14 s and d bosons between the U(5) and SU(3) limits: the lowest L = 0 level

In the interacting boson model of a nucleus, 14 bosons occupy one s and five d states. With n_d the number of d bosons, d̃_m = (−1)^m d_(−m) and T_k = [d† × d̃] coupled to rank k,
H = 110 n_d − Q·Q + 5 T₃·T₃, Q = d†s + s†d̃ − (√7/2) T₂,
in units of the quadrupole strength. Bound E, the lowest energy with angular momentum L = 0.

After allowing for any numerical error, bounds are rounded outwards (lower ones down, upper ones up), and gaps come from the printed numbers. In the pair matrices, diagonal elements are rounded down, and the others away from zero.

Q is a generator of SU(3), and Q·Q = C/2 − 3L(L + 1)/8, with the Casimir C = λ² + μ² + λμ + 3λ + 3μ. Also T₃·T₃ = τ(τ + 3)/2 − L(L + 1)/10, with τ the d bosons' seniority. So at L = 0, H = f − 0.5 C, with f = 110 n_d + 2.5 τ(τ + 3), and E is at least the sum of the parts' minima. This L allows τ = 0, 3, 6, 9, 12 with n_d = τ, τ + 2, …, and f is least at n_d = 0, τ = 0. With C ≤ 28·31 (at λ = 28, μ = 0), E ≥ 0 − 434 ≥ −434.00.

H is also a sum over 91 pairs, once one-body terms are shared among 13 partners. On the pair states (s², d²) of spin 0, (sd, d²) of spin 2 and d² of spin 4, the pair Hamiltonian, rounded so that its lowest eigenvalues can only fall, is [−0.7693, −4.4722; −4.4722, 0.0769], [6.4038, 3.7417; 3.7417, 26.3269] and 17.5769, with lowest eigenvalues ≥ −4.8384, 5.7242 and 17.5769. So E ≥ 91·(−4.8384) ≥ −440.30. Fixing ⟨L·L⟩ = 0 gives −141.70. That optimum is no state, since its unrounded moments give ⟨|d†s − s†d̃|²⟩ ≈ −68 and ⟨T₃·T₃⟩ ≈ −5.5.

Squares of one-body operators can't be negative, so they can be subtracted from H first, as can any multiple of L·L, which vanishes in this sector. The best choice, rounded, is O₁†·O₁ + 1.9262 L·L, with O₁ = −0.368 d†s + 2.38 s†d̃ + 0.566 (√7/2) T₂. The pair matrices become [−0.8735, −0.5553; −0.5553, 19.3343], [−0.816, 1.6112; 1.6112, 35.3886] and −0.8888, with lowest eigenvalues ≥ −0.8888, −0.8876 and −0.8888. So E ≥ 91·(−0.8888) ≥ −80.89. Unrounded, the bound is −80.87. Reoptimized, it falls to −100.36 without the squares of rank 2, while any other one kind can be left out to these digits.

The lowest L = 0 states of the three symmetry limits, and diagonalization (588 states), give upper bounds. The relaxations' moments are uncertified.
source | bound on E | ⟨n_d⟩ | ⟨n_d²⟩ | ⟨Q·Q⟩ | ⟨T₃·T₃⟩
U(5) vibrator | ≤ −69.99 | 0 | 0 | 70.00 | 0
O(6) γ-soft rotor | ≤ 379.81 | 6.07 | 40.73 | 287.53 | 0.00
SU(3) rotor | ≤ 597.79 | 8.99 | 84.12 | 434.00 | 8.63
diagonalization | ≤ −80.76 | 0.13 | 0.28 | 95.10 | 0.01
with squares (30 ms) | ≥ −80.87 | 0.13 | 0.28 | 95.64 | 0.004
pairs and L·L (30 ms) | ≥ −141.70 | 0.91 | 12.75 | 214.53 | −5.46
So −80.87 ≤ E ≤ −80.76, with the lower bound from the unrounded squares, which aren't printed. Relative to the quadrupole energy 95.10, the gaps are 371% for the separate Casimirs, 64% for pairs with ⟨L·L⟩ fixed and 0.12% with squares.

Two lower bounds and the upper bound, for even L up to 8:
L | Casimirs | with squares | E ≤
0 | −434.00 | −80.87 | −80.76
2 | −314.75 | −69.18 | 7.90
4 | −191.50 | −41.62 | 100.25
6 | −64.25 | 1.82 | 197.24
8 | 67.00 | 61.11 | 299.29
E(2) − E(0) lies between 11.58 and 88.77, and the ratio [E(4) − E(0)]/[E(2) − E(0)] between 0.44 and 15.64.